Moment hierarchy for a compass–Γ-type model on a partly bond-decorated Union Jack lattice, K = (−1, −1, −1), Γ = 0.2

Spins 1/2 with Pauli matrices σ = (X, Y, Z) sit on the infinite Union Jack lattice with an extra site on each bond of one kind. Its 2D cell has four sites (A, B, C1, C2), and C1(1,0) is C1 shifted by (1,0) cells. Each cell's eight bonds form three symmetry classes:
class 1, K₁ = −1: x-bonds A–C1, A–C2; y-bonds A–C1(1,0), A–C2(0,1) (making a connected net)
class 2, K₂ = −1: x-bond A–B(0,1); y-bond A–B(−1,0) (original bonds, making chains)
class 3, K₃ = −1: z-bonds A–B, A–B(−1,1) (original bonds, making chains)
H = Σ K σᵞᵢσᵞⱼ + Γ Σ (σᵅᵢσᵝⱼ + σᵝᵢσᵅⱼ) counts each bond once, with Γ = 0.2. Here γ is the bond's own axis, and α and β are the other two. Bound the ground-state energy per site, e.

Bounds and proved ranges are rounded outwards (lower ends down, upper ends up). Gaps and percentages come from the printed numbers.

Let k₁, k₂, k₃ be the means of ⟨σᵞσᵞ⟩ over each class and g₁, g₂, g₃ those of ⟨σᵅσᵝ + σᵝσᵅ⟩ over each class. Then e = −k₁ − 0.5 k₂ − 0.5 k₃ + 0.2 g₁ + 0.1 g₂ + 0.1 g₃. A symmetry that permutes the bonds' axes permutes X, Y and Z with them, by a rotation that includes time reversal if the permutation is odd. One bond is diagonal in Bell states, with levels 1, 1, −1.4, −0.6. Term by term, e ≥ −2 × 1.4 = −2.8000.

Any state bounds e from above. These repeat a unit along the given cell vectors, perhaps with commuting or disjoint gates on top, so that interval arithmetic can evaluate them on the infinite lattice.
optimized unit | repeated by | e ≤
eight unentangled spins | (1,1) (1,−1) | −0.9147
eight spins with 16 commuting gates exp(−iθSᶻSᶻ), one a bond, in local axes | (1,1) (1,−1) | −1.0557
one 16-site cluster | (2,2) (1,−1) | −1.0326
one 16-site cluster joined by four 4-site gates | (2,2) (1,−1) | −1.0680

The matrix ⟨P†Q⟩ over any list of operators is positive semidefinite in every state. A ground state averaged over symmetries keeps its energy, so entries can be equated under translations and 4 point operations, and many vanish or coincide by spin symmetries and time reversal. Optimizing over the remaining entries, or moments, is a semidefinite program, whose dual certificate is verified in interval arithmetic. Lists are centred on A, B and C1, with 1 included, and reach is the sum of an operator's sites' distances from the centre, in bonds. For example, with A, C1, C1(1,0), B(0,1) as sites 0 to 3, the matrix's real part includes
P \ Q | X₀ | X₁ | X₃ | iZ₀Z₁ | iZ₀Z₃
X₀ | 1 | k₁ | k₂ | ⟨Y₀Z₁⟩ | ⟨Y₀Z₃⟩
X₁ | k₁ | 1 | ⟨X₁X₃⟩ | ⟨Z₀Y₁⟩ | 0
X₃ | k₂ | ⟨X₁X₃⟩ | 1 | 0 | ⟨Z₀Y₃⟩
iZ₀Z₁ | ⟨Y₀Z₁⟩ | ⟨Z₀Y₁⟩ | 0 | 1 | ⟨Z₁Z₃⟩
iZ₀Z₃ | ⟨Y₀Z₃⟩ | 0 | ⟨Z₀Y₃⟩ | ⟨Z₁Z₃⟩ | 1

rung | operators added (how many at each centre) | moments | e ≥ | relative gap to −1.0680 | seconds
1 | X, Y, Z to reach 1 (27+15+9); H's own bond strings to reach 1 (24+12+6) | 36 | −1.3318 | 25% | <0.1
2 | X, Y, Z to reach 4 (195+243+189); H's own bond strings to reach 3 (72+96+48) | 1157 | −1.3318 | 25% | 0.7
3 | other Pauli strings on bonds to reach 1 (48+24+12) | 1157 | −1.2141 | 14% | 0.9
4 | X, Y, Z to reach 7 (675+591+507); H's own bond strings to reach 5 (216+180+114); other Pauli strings on bonds to reach 3 (144+192+96) | 4246 | −1.2107 | 13% | 26

Starting from rung 3's −1.2141, each group of operators is either dropped or extended by one shell, and the extensions' gains were used to choose rung 4:
operators | e ≥ if dropped | next reach (how many) | moments | e ≥ if extended
X, Y, Z | −1.3318 | 5 (363+303+243) | 1403 | −1.2127
H's own bond strings | −1.2141 | 5 (216+180+114) | 2469 | −1.2141
other Pauli strings on bonds | −1.3318 | 3 (144+192+96) | 2040 | −1.2123
Of the extensions that were run, that of other Pauli strings on bonds gains most, 0.0018 or 1.2% of that rung's gap.

Rung 4 raises the −2.8000 found by hand to −1.2107, with a separate certificate that isn't printed. So −1.2107 ≤ e ≤ −1.0680, which is 0.1533 to 0.2960 below the unentangled state's −0.9147. Diagonalizing 16 sites with periods (2,0) (0,2) gives an uncertified −1.0814. Minimizing and maximizing a mean under rung 3 and e ≤ −1.0680 bounds it too.
symmetry-averaged mean | rung 4, uncertified | best trial state | proved range
k₁ | 0.524 | 0.473 | 0.281 to 0.642
k₂ | 0.439 | 0.342 | 0.019 to 0.654
k₃ | 0.466 | 0.447 | not run
g₁ | −0.695 | −0.613 | not run
g₂ | −0.501 | −0.354 | not run
g₃ | −0.446 | −0.426 | −1.282 to 0.991

At other values of Γ, rung 3 and a state with commuting gates, its repeating unit and angles chosen afresh for each row, give these bounds, beside some of the rung's uncertified means:
Γ | e ≥ | e ≤ | relative gap | g₁ | g₂ | g₃
−0.4 | −1.6161 | −1.3798 | 17% | 0.90 | 0.82 | 0.81
−0.2 | −1.2812 | −1.0847 | 18% | 0.82 | 0.78 | 0.77
0 | −1.0404 | −0.8991 | 16% | 0.00 | 0.00 | 0.00
0.4 | −1.4652 | −1.2278 | 19% | −0.81 | −0.58 | −0.43
0.6 | −1.7352 | −1.4409 | 20% | −0.84 | −0.61 | −0.46
1 | −2.3040 | −1.9017 | 21% | −0.87 | −0.64 | −0.53